Rydberg blockade on a 19-site patch of the kagome lattice, at detuning Δ = 2

19 atoms sit on a triangular grid of spacing 1 (dots are empty):
 .   .   .   1   2   .   .   .
   .   3   .   4   .   5   .
 6   7   8   9  10  11  12  13
  14   .  15   .  16   .  17
 .   .   .  18  19   .   .   .
A radius of 1.3 blockades 27 pairs. No such pair may be doubly excited. In units of half the Rabi frequency, H = −Σ σˣᵢ − Δk on the allowed configurations, where k counts excited atoms and Δ = 2. Bound the lowest energy E₀.

Bounds, including those on Hψ/ψ, ⟨k⟩ and the cliques' levels, are rounded outwards (lower ones down, upper ones up). Widths come from the printed bounds.

Keeping the blockade only inside the cliques {1,2,4}, {3}, {5}, {6,7,14}, {8,9,15}, {10,11,16}, {12,13,17}, {18,19} enlarges the space, which can only lower the energy. Each clique is then a superatom whose drive grows as √size, with lowest level −(2 + √(4 + 4×3))/2 = −3, −(2 + √(4 + 4×2))/2 > −2.733 and −(2 + √(4 + 4×1))/2 > −2.415, so E₀ ≥ −5×3 − 2.733 − 2×2.415 = −22.563.

Off-diagonal elements are ≤ 0, so E₀ ≥ min Hψ/ψ for any ψ > 0 (Barta). The N(k) configurations with k excitations leave at most F(k) atoms free to be excited. Take ψ = 1.19ᵏ. Then Hψ/ψ (last column) is lowest for an excited set that leaves the most free:
k | N | such a set | its free atoms | F | −k/1.19 − 2k − 1.19F ≥
0 | 1 | {} | {1…19} | 19 | −22.61
1 | 19 | {1} | {3,5…19} | 16 | −21.89
2 | 144 | {3,6} | {1,2,4,5,9…13,15…19} | 14 | −22.35
3 | 560 | {1,3,6} | {5,9…13,15…19} | 11 | −21.62
4 | 1196 | {3,5,6,13} | {1,2,4,9,10,15,16,18,19} | 9 | −22.08
5 | 1392 | {1,3,5,6,13} | {9,10,15,16,18,19} | 6 | −21.35
6 | 824 | {1,3,5,9,16,18} | {6,13,14,17} | 4 | −21.81
7 | 212 | {1,3,5,6,9,16,18} | {13,17} | 2 | −22.27
8 | 16 | {1,3,5,6,9,13,16,18} | {} | 0 | −22.73
So this ψ gives E₀ ≥ −22.73. From above, ψ = 1.7ᵏ weights the rows by N×2.89ᵏ ≈ 1, 54.9, 1203, 13,517, 83,430, 280,626, 480,081, 356,961, 77,858. The unrounded weights give ⟨k⟩ ≥ 6.015, so E₀ ≤ −(2 + 2/1.7)⟨k⟩ ≤ −19.10.

Now let ψ be any function of k. Barta gives E₀ ≥ −21.96 if every ratio r(k) = ψ(k+1)/ψ(k) has F(k)r(k) ≤ 21.96 − 2k − k/r(k−1). Rounding each down:
  r(0) = 21.96/19 → 1.1557
  r(1) = (21.96 − 2 − 1/1.1557)/16 → 1.1934
  r(2) = (21.96 − 4 − 2/1.1934)/14 → 1.1631
  r(3) = (21.96 − 6 − 3/1.1631)/11 → 1.2164
  r(4) = (21.96 − 8 − 4/1.2164)/9 → 1.1857
  r(5) = (21.96 − 10 − 5/1.1857)/6 → 1.2905
  r(6) = (21.96 − 12 − 6/1.2905)/4 → 1.3276
  r(7) = (21.96 − 14 − 7/1.3276)/2 → 1.3436
and finally 21.96 − 16 − 8/1.3436 ≈ 0.0058 ≥ 0. This is a tridiagonal eigenproblem with squared off-diagonals (k+1)F(k) = 19, 32, 42, 44, 45, 36, 28, 16. Rayleigh's upper bound replaces F(k) by its mean (k+1)N(k+1)/N(k), giving 19, 2²×144/19 ≈ 30.3, 3²×560/144 ≈ 35.0, 4²×1196/560 ≈ 34.2, 5²×1392/1196 ≈ 29.1, 6²×824/1392 ≈ 21.3, 7²×212/824 ≈ 12.6, 8²×16/212 ≈ 4.83.

Or each excited atom brings its own factor:
atoms | neighbours | factor | true occupation ≈
1, 2 | 1: {2,4} | 1.28 | 0.39
3, 5 | 3: {7,8} | 1.86 | 0.83
6, 13, 14, 17 | 6: {7,14} | 1.35 | 0.39
18, 19 | 18: {15,19} | 1.34 | 0.41
15, 16 | 15: {8,9,18} | 1.34 | 0.40
4 | 4: {1,2,9,10} | 0.58 | 0.01
7, 12 | 7: {3,6,8,14} | 0.3 | 0.004
8, 11 | 8: {3,7,9,15} | 0.42 | 0.01
9, 10 | 9: {4,8,10,15} | 1.28 | 0.40
Of the 4364 configurations, none is worse than the first of these three:
  {7,12} excited, {1,2,4,9,10,15,16,18,19} free: −4 − 2/0.3 − 4×1.28 − 0.58 − 4×1.34 ≥ −21.727
  {1,7,9,12,16,18} excited, none free: −12 − 2/1.28 − 2/0.3 − 2/1.34 ≥ −21.722
  {7} excited, {1,2,4,5,9…13,15…19} free: −2 − 1/0.3 − 4×1.28 − 0.58 − 1.86 − 0.42 − 0.3 − 2×1.35 − 4×1.34 ≥ −21.674
So E₀ ≥ −21.727, against −22.73 with one factor.

Barta's and Rayleigh's bounds, each optimized separately, with parameters counted after symmetry and widths relative to the 4.3977 that driving provably gains below −16:
  ψ(k), from the two tridiagonal eigenvalues (8 parameters): [−21.9591, −19.2163], 62%
  a factor per excited atom (9 parameters): [−21.6161, −20.1247], 34%
  × a function of k (16 parameters): [−21.3498, −20.1393], 28%
  × a factor per free atom (22 parameters, 0.4 s): [−20.5133, −20.3492], 3.7%
  × pair factors at distance 2 in the blockade graph (30 parameters, 0.6 s): [−20.4916, −20.3512], 3.2%
  eigenvector (all 4364 configurations): [−20.3978, −20.3977]

Elsewhere ψ(k) gives [−4.14, −3.97] at Δ = −4, [−11.88, −10.31] at Δ = 0 and [−160.80, −160.24] at Δ = 20. For large Δ the ends approach −8Δ − 16/Δ and −8Δ − 4.83/Δ.